Building the Kantorovich potential of three electrons on 6 sites of a triangular lattice

A finite lattice model has three electrons, at most one per site. Along two unit vectors at 60°, the sites are A (0,0), B (0,1), C (1,1), D (0,2), E (1,2), F (0,3):

  A
   B C
    D E
     F

The screened pair energy 120 exp(−r/2)/r is rounded to w = 73, 29, 22, 12, 9 at squared distances r² = 1, 3, 4, 7, 9. The mean occupations are ρ = A 0.8, B 0.8, C 0.6, D 0.4, E 0.2, F 0.2. A plan is a mixture of configurations (lists of occupied sites) with these means, and V is the least mean repulsion of any plan. No quantum state with these occupations has less.

The pair energies are
   B  C  D  E  F
A 73 29 22 12  9
B    73 73 29 22
C       73 73 29
D          73 73
E             73

Given any potential u on the sites, call a configuration's repulsion minus its sum of u its net energy. If c is the lowest of the 20 net energies, averaging gives V ≥ c + Σ u_i ρ_i. Start from u = 0. The lowest configuration is ACF, so V ≥ c = 29 + 9 + 29 = 67.

If every lowest configuration has at most k electrons in a set S, but ρ(S) > k, raising u on S by δ gains δ(ρ(S) − k), until a fuller configuration ties. Each step scans many sets for an S with a large gain. It lists the configurations that are lowest, then one that ties with them soonest and its present net energy.
1. S = BCD has ρ = 1.8 but gets 1 from ACF. ACD has 2 there, at 124, so δ = 57. Now u = (0, 57, 57, 57, 0, 0), c = 10, V ≥ 112.6.
2. S = AB has ρ = 1.6 but gets 1 from ACD, ACF, BCF. ABF has 2 there, at 104 − 57 = 47, so δ = 37. Now u = (37, 94, 57, 57, 0, 0), c = −27, V ≥ 134.8.
3. S = ABCE has ρ = 2.4 but gets 2 from ABF, ACD, ACF, BCF. ABE has 3 there, at 114 − 37 − 94 = −17, so δ = 10. Now u = (47, 104, 67, 57, 10, 0), c = −47, V ≥ 138.8.
4. S = BD has ρ = 1.2 but gets at most 1 from ABE, ABF, ACD, ACF, BCF. ABD has 2 there, at 168 − 47 − 104 − 57 = −40, so δ = 7. Now u = (47, 111, 67, 64, 10, 0), c = −54, V ≥ 140.2.
5. S = ABC has ρ = 2.2 but gets 2 from ABD, ABE, ABF, ACD, BCF. ABC has 3 there, at 175 − 47 − 111 − 67 = −50, so δ = 4. Now u = (51, 115, 71, 64, 10, 0), c = −62, V ≥ 141.

The lowest configurations can now be mixed into ρ, and such a plan attains the bound:
probability | configuration | repulsion | sum of u
0.2 | ABC | 73 + 29 + 73 = 175 | 237
0.2 | ABD | 73 + 22 + 73 = 168 | 230
0.2 | ABE | 73 + 12 + 29 = 114 | 176
0.2 | ACD | 29 + 22 + 73 = 124 | 186
0.2 | BCF | 73 + 22 + 29 = 124 | 186
Hence V = 0.2·175 + 0.2·168 + 0.2·114 + 0.2·124 + 0.2·124 = 141, which is 40.96 below the mean field, Σ_{i<j} w_ij ρ_i ρ_j = 181.96. Relative to that 40.96, the gap was 181% initially, 69% after step 1, 5.4% after step 3 and 2.0% after step 4.

An error in the potential leaves the bound valid, at this price:
change | a lowest configuration | change in c | change in Σ u_i ρ_i | loss
u_A + 5 | ABC | −5 | 4 | 1
u_A − 5 | BCF | 0 | −4 | 4
u_B + 5 | ABC | −5 | 4 | 1
u_B − 5 | ACD | 0 | −4 | 4
u_C + 5 | ABC | −5 | 3 | 2
u_C − 5 | ABD | 0 | −3 | 3
u_D + 5 | ABD | −5 | 2 | 3
u_D − 5 | ABC | 0 | −2 | 2